One electron on the bare nuclei of C₂H₅F (SMILES CCF)

The 8 nuclei of C₂H₅F are fixed by this idealized Z-matrix, in bohr and degrees:
C1
C2 C1 2.85
F3 C2 2.55 C1 109
H4 C1 2.05 C2 110 F3 60
H5 C1 2.05 C2 110 F3 −60
H6 C1 2.05 C2 111 F3 180
H7 C2 2.05 C1 111 H4 −60
H8 C2 2.05 C1 111 H4 180
One nonrelativistic electron in ℝ³ has H = −½Δ − Σ Zᵢ/rᵢ in atomic units. We enclose the deepest levels of this ion, C₂H₅F²⁵⁺.

Bounds are rounded outwards (lower ones down, upper ones up). Percentages come from the printed numbers.

Near a nucleus Z, the other 7 attract by Φ + U₁ + U₂ + …, where the multipole Uₗ has the angular mean square (Mₗrˡ)²/(2l+1), so M₁ is the field. Its 1s level should be near e = −Z²/2 − Φ. Distances are shown rounded, but all sums use them unrounded.
C1: Φ = 6/2.85 + 9/4.40 + 3×1/2.05 + 2×1/4.06 ≈ 6.106, so e ≈ −24.106. The fields, 0.74 from C2, 0.46 from F3, 0.24 from H4, 0.24 from H5 and 3 more, combine to M₁ = 1.01; M₂ = 0.240 and M₃ = 0.201.
C2: Φ = 6/2.85 + 9/2.55 + 2×1/4.04 + 1/4.06 + 2×1/2.05 ≈ 7.351, so e ≈ −25.351. The fields, 1.4 from F3, 0.74 from C1, 0.24 from H7, 0.24 from H8 and 3 more, combine to M₁ = 1.12; M₂ = 0.401 and M₃ = 0.328.
F3: Φ = 6/4.40 + 6/2.55 + 2×1/4.91 + 1/6.18 + 2×1/3.75 ≈ 4.819, so e ≈ −45.319. The fields, 0.92 from C2, 0.31 from C1, 0.071 from H7, 0.071 from H8 and 3 more, combine to M₁ = 1.38; M₂ = 0.423 and M₃ = 0.145.

Cutting space into disjoint balls and their exterior, with Neumann conditions, lowers every level. For a nucleus alone in a ball of radius d, the slopes of hydrogen's regular s and p solutions at Zd give floors, in units of Z²: F (d = 1.2) has its first two levels above −0.501×81 and −0.136×81; C (d = 0.9) has its first two levels above −0.504×36 and −0.183×36; H (d = 0.6) has no level under −2.557. In F3's ball the others attract by at most Σ Z/(distance − 1.2) ≈ 6/3.20 + 6/1.35 + 2×1/3.71 + 1/4.98 + 2×1/2.55, which rounds up to 7.9. The exterior's potential is harmonic, so it is lowest on some ball's surface. For each ball, here are that attraction, the floors under its first two levels, and the floor under the potential on its surface.
ball | others | first | second | surface
C1 | 8.9 | −27.1 | −15.5 | −15.6
C2 | 11.3 | −29.5 | −17.9 | −18.0
F3 | 7.9 | −48.5 | −19.0 | −15.4
H7 (the worst H) | 9.8 | −12.4 | – | −11.5
So at most 3 levels lie under ρ = −19, set by F3's second level, and the ground energy is at least −48.5, against −338 for the united atom.

With that count, Temple's lower bound lies about σ²/(−19 − e) under the energy of a trial function with variance σ². A plain 1s has σ² ≈ M₁²/Z² + 9M₂²/2Z⁴ + 45M₃²/Z⁶. The factor 1 + Σ Uₗ(1/(lZ²) + r/((l+1)Z)), over l ≤ L, cancels those multipoles and gains about 9M₁²/4Z⁴ + 15M₂²/2Z⁶ + 525M₃²/8Z⁸.
C1: σ² ≈ 1.01²/36 + 0.240²/288 + 0.201²/1037 ≈ 0.029, and with every remainder bounded it is at most 0.030, costing 0.030/5.11 = 0.0059. Polarizing gains 0.0018 + 9.3×10⁻⁶ + 1.6×10⁻⁶, and leaves σ² ≤ 0.00041, 9.5×10⁻⁵, 4.3×10⁻⁵ for L = 1, 2, 3.
C2: σ² ≈ 1.12²/36 + 0.401²/288 + 0.328²/1037 ≈ 0.036, and with every remainder bounded it is at most 0.037, costing 0.037/6.35 = 0.0058. Polarizing gains 0.0022 + 2.6×10⁻⁵ + 4.2×10⁻⁶, and leaves σ² ≤ 0.00088, 0.00021, 7.1×10⁻⁵ for L = 1, 2, 3.
F3: σ² ≈ 1.38²/81 + 0.423²/1458 + 0.145²/11810 ≈ 0.024, and with every remainder bounded it is at most 0.024, costing 0.024/26.3 = 0.00091. Polarizing gains 0.00065 + 2.5×10⁻⁶ + 3.2×10⁻⁸, and leaves σ² ≤ 0.00016, 5.8×10⁻⁶, 3.4×10⁻⁶ for L = 1, 2, 3.

Lehmann's method treats the 3 functions together: if (H−λ)(H−ρ) is negative on the span of m of them, m levels lie between λ and ρ. Terms between sites are bounded by Cauchy–Schwarz. This and Ritz's upper bounds take 0.3 s of interval arithmetic. The table has each level's enclosure without polarization, its widths before rounding as L grows, and the best enclosure.
level | near | L=0 | widths at L=1, 2, 3 | best | width/Φ
1 | F3 | [−45.31963, −45.31872] | 6×10⁻⁶, 2×10⁻⁷, 1×10⁻⁷ | [−45.3193765, −45.3193763] | 4×10⁻⁶%
2 | C2 | [−25.3572, −25.3514] | 0.0001, 3×10⁻⁵, 1×10⁻⁵ | [−25.35367, −25.35364] | 0.0004%
3 | C1 | [−24.1122, −24.1064] | 8×10⁻⁵, 2×10⁻⁵, 8×10⁻⁶ | [−24.108270, −24.108260] | 0.0002%

The C levels spread over at least 1.24, from C2 up to C1. To more digits C2's e is in [−25.3514252, −25.3514251], so level 2 lies between 0.00221 and 0.00225 below it. The balls' −48.5 was 7.0% too low.